Spin-polarized electrons in the n = 3 Landau level at ν = 2/3 with Thomas–Fermi repulsion: bounds in the thermodynamic limit

Spin-polarized electrons are restricted to the n = 3 Landau level of the infinite plane, at filling ν = 2/3. In units of the magnetic length ℓ and e²/ℓ, the potential's Fourier transform is 2πf(q)/q with f = q/(1 + q), the level's form factor is F(q) exp(−q²/4) with F = 1 − (3/2) q² + (3/8) q⁴ − (1/48) q⁶, and a uniform background cancels the q = 0 term. Bound e, the least energy per particle of a translation-invariant state.

Bounds are rounded outwards (lower ones down, upper ones up). Gaps come from the printed numbers.

A full level has the exchange energy −X, with X = ½∫ f F² exp(−q²/2) dq ≈ 0.144942 (rounded up), and uniform Hartree–Fock has e₀ = −νX ≈ −0.09663. Fourier components b_G of the local filling add Σ b_G² U(G)/(2ν), where U is the direct minus the exchange potential. These periodic states (the crystals are triangular), averaged over translations, bound e from above. Each shows its first shells with |b_G| > 0.002, with U at the unrounded G, and r collects the other shells and the rounding.
Stripes of wave number 0.9, G ≈ 0.90, 1.80, 3.60: e₀ + (3/4)·[2·0.276²·(−0.079) + 2·0.138²·(−0.035) + 2·0.069²·(−0.032) + r] ≤ −0.10706, with r ≈ −0.00024.
Hole crystal, G ≈ 1.56, 2.69, 3.11: e₀ + (3/4)·[6·0.182²·(−0.019) + 6·0.055²·(−0.029) + 6·0.029²·(−0.031) + r] ≤ −0.100, with r ≈ −8×10⁻⁵.
Two-hole bubbles, G ≈ 1.10, 1.90, 2.20: e₀ + (3/4)·[6·0.172²·(−0.053) + 6·0.013²·(−0.041) + 6·0.021²·(−0.043) + r] ≤ −0.104, with r ≈ −0.001.
Three-hole bubbles, G ≈ 0.90, 1.56, 1.80: e₀ + (3/4)·[6·0.170²·(−0.079) + 6·0.006²·(−0.019) + 6·0.027²·(−0.035) + r] ≤ −0.10817, with r ≈ −0.00154.

The pair projector on relative angular momentum m has the Fourier transform 4π L_m(q²) exp(−q²/2), with Laguerre's L_m. A positive-definite interaction costs at least its Hartree energy less its self-energy, which for that projector is ν − (−1)^m per particle. Pairs with even m don't occur, so their energies can be changed freely, and the others can be lowered. So add any pair energies w_m with w_m ≤ 0 for odd m and P(q) = f F² + 2q Σ w_m L_m(q²) ≥ 0 for q ≥ 0. As hole pairs can't be negative, the number of pairs per particle at each odd m is also at least 2(2ν − 1)/ν = 1. Then e ≥ −X − (1/3) Σ_even w_m + (2/3) Σ_odd w_m.
With w₀, …, w₈ = −0.0362, 0, −0.0225, 0, −0.0182, −0.0043, −0.0326, −0.0041, 0, Σ w_m L_m(x) = −0.1179 + 0.3636 x − 0.7498 x²/2! + 0.9113 x³/3! − 0.6722 x⁴/4! + 0.286 x⁵/5! − 0.0613 x⁶/6! + 0.0041 x⁷/7!, at x = q². An exact root count shows P ≥ 0, with local minima of 8.9×10⁻⁵ at q ≈ 0.92, 0.0013 at q ≈ 2.25, 0.0067 at q ≈ 3.31 and 4.5 at q ≈ 4.52. So e ≥ −0.144942 + (−1/3)·(−0.1095) + (2/3)·(−0.0084) ≥ −0.11405.

The table gives the best such bound, with w_m to six places, as more m are used, so its rows are separate certificates that can beat the more coarsely rounded working above. It also describes the dual optimum (uncertified): the rings where P = 0, which carry all its structure factor, and its pairs per particle in each channel, which would be 4/3 without correlations.
m ≤ | e ≥ | gap | first rings, q | pairs, m = 1, 3, … | time
0 | −0.14495 | 319% | – | – | 20 ms
2 | −0.14495 | 319% | – | – | 90 ms
4 | −0.14495 | 319% | – | – | 50 ms
6 | −0.14495 | 319% | – | – | 50 ms
8 | −0.11396 | 50% | 0.92, 2.25, 3.32 | 1.47, 1.07, 1.00, 1.00 | 0.1 s
12 | −0.11348 | 46% | 0.93, 2.31, 3.26 | 1.49, 1.00, 1.00, 1.00 | 0.1 s
20 | −0.11345 | 46% | 0.93, 2.30, 3.22 | 1.49, 1.00, 1.00, 1.00 | 0.5 s
32 | −0.11344 | 46% | 0.93, 2.29, 3.21 | 1.49, 1.00, 1.00, 1.00 | 0.5 s
So −0.11344 ≤ e ≤ −0.10817, with the lower bound from the row m ≤ 32, whose own certificate isn't printed. Gaps are shares of e₀ − (−0.10817) = 0.01154, and include the trial state's error.

Other fillings, with m ≤ 20:
ν | e ≥ | e ≤ | best state tried
1/6 | −0.05385 | −0.04713 | two-electron bubbles
1/4 | −0.06885 | −0.06038 | two-electron bubbles
1/3 | −0.08195 | −0.07140 | three-electron bubbles
2/5 | −0.09041 | −0.07779 | stripes of wave number 0.85
1/2 | −0.10161 | −0.08961 | stripes of wave number 0.85